A waveguide of width 4 with three bulges

x | 0 | 3 | 7 | 11 | 12 | 13 | 15 | 19 | 23
ceiling | 4 | 6 | 6 | 8 | 5 | 8 | 8 | 6 | 4
floor | 0 | 1 | 2 | 2 | 1 | 1 | 1 | −1 | 0

Two hard walls run straight between these heights, and level beyond them. Bound the eigenvalues λₙ of −∇² below the continuum.

Bounds are rounded outwards (lower ones down, upper ones up), and all levels with the potential V are rounded down. Gaps and percentages come from the printed numbers.

The continuum's edge is π²/16 = 0.6168503. A cross-section of width w costs at least V = π²/w², so the lowest level of −f″ + Vf is a lower bound. Trial states f(x) times the local transverse ground state instead see W = V + (π²(a² + ab + b²)/3 + (a − b)²/4)/w², where a and b are the floor's and ceiling's slopes. So every level of −f″ + Wf is an upper bound (Born–Huang).

x | w | a, b | Ww²
0 to 3 | 4 to 5 | 1/3, 2/3 | 34π²/27 + 1/36 = 12.46
3 to 7 | 5 to 4 | 1/4, 0 | 49π²/48 + 1/64 = 10.09
7 to 11 | 4 to 6 | 0, 1/2 | 13π²/12 + 1/16 = 10.75
11 to 12 | 6 to 4 | −1, −3 | 16π²/3 + 1 = 53.64
12 to 13 | 4 to 7 | 0, 3 | 4π² + 9/4 = 41.73
13 to 15 | 7 | 0, 0 | π² = 9.870
15 to 19 | 7 | −1/2, −1/2 | 5π²/4 = 12.34
19 to 23 | 7 to 4 | 1/4, −1/2 | 17π²/16 + 9/64 = 10.63

At the energy edge − κ², the solution that decays on the left starts with f′/f = κ. By Sturm, a level lies lower exactly if f has a node or ends with f′/f < −κ. In unit steps, integrate with each step's least V at κ = 0.61, and with its largest W at κ = 0.52. The integration carries unrounded values.

to x | w there | least V | f′/f | largest W | f′/f
1 | 13/3 | 0.526 | 0.556 | 0.779 | 0.617
2 | 14/3 | 0.453 | 0.494 | 0.663 | 0.580
3 | 5 | 0.395 | 0.433 | 0.572 | 0.513
4 | 19/4 | 0.395 | 0.408 | 0.447 | 0.408
5 | 9/2 | 0.437 | 0.426 | 0.498 | 0.398
6 | 17/4 | 0.487 | 0.467 | 0.559 | 0.435
7 | 4 | 0.546 | 0.520 | 0.631 | 0.497
8 | 9/2 | 0.487 | 0.503 | 0.672 | 0.546
9 | 5 | 0.395 | 0.437 | 0.531 | 0.475
10 | 11/2 | 0.326 | 0.362 | 0.430 | 0.381
11 | 6 | 0.274 | 0.288 | 0.356 | 0.283
12 | 4 | 0.274 | 0.247 | 3.352 | 1.658
13 | 7 | 0.201 | 0.162 | 2.608 | 1.511
14 | 7 | 0.201 | 0.101 | 0.201 | 0.525
15 | 7 | 0.201 | 0.052 | 0.201 | 0.240
16 | 7 | 0.201 | 0.008 | 0.252 | 0.114
17 | 7 | 0.201 | −0.036 | 0.252 | 0.014
18 | 7 | 0.201 | −0.083 | 0.252 | −0.082
19 | 7 | 0.201 | −0.139 | 0.252 | −0.197
20 | 25/4 | 0.201 | −0.212 | 0.272 | −0.342
21 | 11/2 | 0.253 | −0.259 | 0.351 | −0.511
22 | 19/4 | 0.326 | −0.241 | 0.471 | −0.770
23 | 4 | 0.437 | −0.077 | 0.664 | −1.591

The first ends above −0.61 with no node, so no level is below 0.2447. The second ends below −0.52, so λ₁ ≤ 0.3465. These and finer steps give these levels, where with V only the first is a bound:

step | levels with V | with W
1 | 0.2489, 0.3708, 0.4906, 0.5491 | 0.3437, 0.5796, 0.6032
1/4 | 0.2623, 0.4047, 0.5117, 0.5704 | 0.3305, 0.5462, 0.5746
1/32 | 0.2663, 0.4166, 0.5183, 0.5776 | 0.3273, 0.5375, 0.5664

Cutting off a lead 1.5 widths down with a Robin wall of coefficient κ leaves a tail that costs at least its threshold minus κ². So λₙ is at least the smaller of that and the cut region's n-th level, which finite elements bound by Lehmann–Goerisch. The same functions, with tails that decay at the rate κ, give upper bounds. Binding is the edge minus the upper bound.

n | κ | lower | upper | binding/edge | gap/binding
1 | 0.5535 | 0.310330 | 0.310348 | 49.7% | 0.0059%
2 | 0.3595 | 0.48727 | 0.48752 | 21.0% | 0.19%
3 | 0.2559 | 0.551267 | 0.551299 | 10.6% | 0.049%

Neumann cuts at x = 0 and 23 leave level 4 at or above 0.6308, so exactly three levels lie below the edge. Of the binding energies of the first three, in steps of 1/32, V gives 114%, 155% and 150%, and W gives 94%, 61% and 77%. The stepped V also has one spurious level.